The spectral gap from a supersymmetric partner

(a) On the line let W = −(1/4)e^(−2x) − 3e^(−x) + 4 and H₋ = −d²/dx² + W² − W′. Bound the gap Δ above its ground state.
(b) As in (a), with W = −e^(−2x) − 3e^(−x) + 4.

Bounds are rounded outwards (lower ones down, upper ones up). Percentages come from the rounded numbers as printed.

(a) With Q = d/dx + W, H₋ = Q†Q annihilates the normalizable exp(−∫W). QQ† has the same spectrum without that zero, so Δ is the lowest level of H = QQ† = −d²/dx² + V, with V = W² + W′. Put y = e^(−x) > 0, so that y′ = −y and V = y⁴/16 + 3y³/2 + 15y²/2 − 21y + 16.

The Bakry–Émery bound Δ ≥ inf 2W′ says nothing, as 2W′ = y² + 6y gets down to 0.

For real w(x), integrating ‖ψ′ + wψ‖² by parts gives H = A†A + U, with A = d/dx + w and U = V + w′ − w². As A†A ≥ 0, Δ ≥ inf U, and a number lies under U if the difference can be written with no negative term.

With w = ay², U = (1/16 − a²)y⁴ + 3y³/2 + (15/2 − 2a)y² − 21y + 16, and inf U is largest near a = −0.250. For w = −y²/4,
  w′ = y²/2 and w² = y⁴/16
  U = 3y³/2 + 8y² − 21y + 16
  U − 22/5 = 3y³/2 + 8y² − 21y + 58/5 = (y − 1)²(3y/2 + 10) + (y − 5/4)² + 3/80 ≥ 0
so Δ ≥ 22/5 = 4.4.

With w = by + a, U = y⁴/16 + 3y³/2 + (15/2 − b²)y² − (2ab + b + 21)y + 16 − a², and inf U is largest near a = 2.96 and b = −3.29. For w = 47/16 − 13y/4,
  w′ = 13y/4 and w² = 169y²/16 − 611y/32 + 2209/256
  U = y⁴/16 + 3y³/2 − 49y²/16 + 43y/32 + 1887/256
  U − 36/5 = y(y − 1)²(y/16 + 13/8) + (1/8)(y − 9/8)² + 33/2560 ≥ 0
so Δ ≥ 36/5 = 7.2.

No orthogonality is needed for an upper bound on the partner. Take ψ = φ = y³ e^(−7y/2), so that ψ′/φ = 7y/2 − 3. Averaging over the normalized φ², ⟨yⁿ⁺¹⟩/⟨yⁿ⟩ = (n + 6)/7, so ⟨y⟩ = 6/7, ⟨y²⟩ = 6/7, ⟨y³⟩ = 48/49 and ⟨y⁴⟩ = 432/343. Then
  kinetic = ⟨49y²/4 − 21y + 9⟩ = 21/2 − 18 + 9 = 3/2
  potential = ⟨y⁴/16 + 3y³/2 + 15y²/2 − 21y + 16⟩ = 27/343 + 72/49 + 45/7 − 18 + 16 = 2050/343
and Δ ≤ 3/2 + 2050/343 = 5129/686 < 7.477.

So 7.200 ≤ Δ ≤ 7.477, a gap of 3.7% of Δ itself. Numerically (uncertified) Δ ≈ 7.4677. On the same scale the lower bounds 4.400 and 7.200 miss it by 41% and 3.6%, and the upper by 0.12%.

(b) Put y = e^(−x) > 0, so that y′ = −y and V = y⁴ + 6y³ + 3y² − 21y + 16.

The Bakry–Émery bound Δ ≥ inf 2W′ says nothing, as 2W′ = 4y² + 6y gets down to 0.

With w = ay², U = (1 − a²)y⁴ + 6y³ + (3 − 2a)y² − 21y + 16, and inf U is largest near a = −1.00. For w = −y²,
  w′ = 2y² and w² = y⁴
  U = 6y³ + 5y² − 21y + 16
  U − 27/5 = 6y³ + 5y² − 21y + 53/5 = 6y(y − 5/6)² + 15(y − 151/180)² + 19/432 ≥ 0
so Δ ≥ 27/5 = 5.4.

With w = by + a, U = y⁴ + 6y³ + (3 − b²)y² − (2ab + b + 21)y + 16 − a², and inf U is largest near a = 2.89 and b = −3.94. For w = 17/6 − 23y/6,
  w′ = 23y/6 and w² = 529y²/36 − 391y/18 + 289/36
  U = y⁴ + 6y³ − 421y²/36 + 41y/9 + 287/36
  U − 91/12 = y⁴ + 6y³ − 421y²/36 + 41y/9 + 7/18 = y(y − 5/6)²(y + 23/3) + (7/18)(y − 1)² + y/108 ≥ 0
so Δ ≥ 91/12 > 7.58.

Take ψ = φ = y^(7/2) e^(−5y), so that ψ′/φ = 5y − 7/2. Averaging over the normalized φ², ⟨yⁿ⁺¹⟩/⟨yⁿ⟩ = (n + 7)/10, so ⟨y⟩ = 7/10, ⟨y²⟩ = 14/25, ⟨y³⟩ = 63/125 and ⟨y⁴⟩ = 63/125. Then
  kinetic = ⟨25y² − 35y + 49/4⟩ = 14 − 49/2 + 49/4 = 7/4
  potential = ⟨y⁴ + 6y³ + 3y² − 21y + 16⟩ = 63/125 + 378/125 + 42/25 − 147/10 + 16 = 1627/250
and Δ ≤ 7/4 + 1627/250 = 4129/500 < 8.26.

So 7.58 ≤ Δ ≤ 8.26, a gap of 8.2% of Δ itself. Numerically (uncertified) Δ ≈ 8.243. On the same scale the lower bounds 5.40 and 7.58 miss it by 34% and 8.0%, and the upper by 0.21%.